The occupation of 3π in FBO from energy bounds alone

FBO is linear, in the order F–B–O along z. It has F–B = 1.29 Å and B–O = 1.21 Å. Ĥ is the Coulomb Hamiltonian of 10 electrons (12 more are frozen) in 9 orbitals: 1π⁴ 7σ² 2π⁴ of Hartree–Fock (RHF) in cc-pVDZ, and the 4 virtual combinations closest to the STO-3G space. Its rounded integrals define a finite-basis problem, not the continuum one. Energies are in mEh, with totals counted from E(RHF) = −199.082 Eh. The Fock levels are 1π −759 (89% on F), 7σ −633 (89% on O), 2π −518 (77% on O), 3π 309 (72% on B), 8σ 364 (69% on B) and 9σ 1162 (63% on B). Percentages are uncertified weights of orbitals on atoms and, below, of vectors in excitations i → a of the RHF determinant (only the largest are listed).

ψ is the lowest of 1386 ¹A₁ states (in C₂v), and A is the occupation of 3π, the number of electrons in that shell. Operators are projected on these states. Enclose ⟨A⟩ in ψ from the concavity of the lowest energy of Ĥ + λA, using a sharp floor under the second level and these trial states, found anew at each λ in fixed orbitals: configuration interaction truncated by excitation rank. Bounds are rounded outwards. Widths are taken from the printed bounds; other table entries, intermediate steps and diagnostics use unrounded values.

As exceptions, the worked example's bounds on ⟨A⟩, its δ, each λ* and ratios quoted in the text come from the printed numbers. The Ritz bound U is rounded up, and Temple's L down.

The RHF value is 0. A's spectrum lies between A₋ = 0 and A₊ = 4. With ψ as a trial state, the lowest ¹A₁ level of Ĥ + λA obeys E₀(λ) ≤ E₀(0) + λ⟨A⟩. So ⟨A⟩ is enclosed by a Ritz bound U ≥ E₀(0) and Temple's L = E − σ²/(β − E) ≤ E₀(±λ), where E and σ are a trial state's mean energy and spread. β is the second level (at λ = 0, 93% 2π → 3π) rounded down, and is proved by an untimed Cholesky factorization after lifting the lowest state. λ is in mEh.

CISDT (280 functions) has U = −68.13. At λ = 500, L = −46.124 − 47.319²/(552 + 46.124) ≈ −49.87, so ⟨A⟩ ≥ (−49.87 + 68.13)/500 ≈ 0.03. At λ = −100, L = −76.792 − 64.353²/(232 + 76.792) ≈ −90.21, so ⟨A⟩ ≤ (−68.13 + 90.21)/100 ≈ 0.23.
λ | E | σ | β | L | ⟨A⟩
−500 | −241.85 | 105 | −241 | −13211.60 | ≤ 26.29
−200 | −89.12 | 70.3 | 122 | −112.52 | ≤ 0.23
−100 | −76.79 | 64.4 | 232 | −90.21 | ≤ 0.23
−50 | −72.13 | 62.0 | 285 | −82.90 | ≤ 0.30
−20 | −69.66 | 60.8 | 317 | −79.22 | ≤ 0.56
0 | −68.14 | 60.0 | 338 | −77.00 | –
100 | −61.66 | 56.5 | 444 | −67.98 | ≥ 0.00
200 | −56.57 | 53.7 | 516 | −61.61 | ≥ 0.03
500 | −46.12 | 47.3 | 552 | −49.87 | ≥ 0.03
1000 | −36.28 | 40.5 | 579 | −38.95 | ≥ 0.02
2000 | −26.61 | 32.7 | 603 | −28.32 | ≥ 0.01

Summed over excited states, the uncertified curvature −E₀″(0) is χ = 2×0.0951²/725 (52% 2π → 3π) + 2×0.107²/1212 (38% 7σ 2π → 3π 8σ) + 2×0.154²/1296 (26% 2π² → 3π²) + 2×0.127²/1318 (26% 7σ → 9σ) + … ≈ 0.000222. If the uncertainty δ = U − L(0) = 8.87 and χ stayed constant, ±λ would give a width of 2δ/λ + χλ, which is least, 0.13, at λ* = √(17.74/0.000222) ≈ 280. At the two best λ, though, E − L is 3.7 and 13. Of the actual 0.20, rounding aside, about 68% comes from the errors of L, 24% from curvature and the rest from the error of U. Upper bounds E cannot replace L: doing so at λ = ±10 would claim [0.0729, 0.0751], and miss the true 0.0767.

For each trial space, trying round λ in a range set by λ*, the excitation gap and A's spread, and with the width in units of 0.0767, the distance from RHF's 0 to the uncertified true 0.0767:
trial | dimension | ms each | δ | λ* | best λ tried | lower | upper | width
RHF | 1 | <0.1 | 340 | 1800 | 2000, −200 | A₋ | A₊ | 52
CISD | 68 | 0.5 | 42 | 620 | 1000, −200 | 0.01 | 0.70 | 9.0
CISDT | 280 | 4 | 8.9 | 280 | 500, −100 | 0.03 | 0.23 | 2.6
CISDTQ | 726 | 43 | 2.4 | 150 | 200, −100 | 0.054 | 0.131 | 1.0
CISDTQ5 | 1128 | 150 | 0.041 | 19 | ±20 | 0.0728 | 0.0814 | 0.11
CISDTQ56 | 1339 | 290 | 0.0021 | 4.3 | ±5 | 0.0757 | 0.0778 | 0.027

From CISDT to CISDTQ56, δ shrinks 4200-fold and the width 95-fold. The largest changes of occupation from RHF are 1π −0.007, 7σ −0.015, 2π −0.071, 3π +0.077 and 8σ +0.012 (uncertified).

Varying B–O, with new orbitals but λ kept near its best value above, CISDTQ56 gives:
B–O | RHF value | β − U | δ | λ | lower | upper
1.10 Å | 0 | 485 | 0.00084 | ±2 | 0.0642 | 0.0655
1.21 Å | 0 | 407 | 0.0021 | ±5 | 0.0757 | 0.0778
1.40 Å | 0 | 307 | 0.0060 | ±5 | 0.0958 | 0.1000
1.60 Å | 0 | 231 | 0.010 | ±5 | 0.1230 | 0.1298
1.90 Å | 0 | 148 | 0.0047 | ±2 | 0.1985 | 0.2061

So ⟨A⟩ rises at each step from 1.10 Å to 1.90 Å.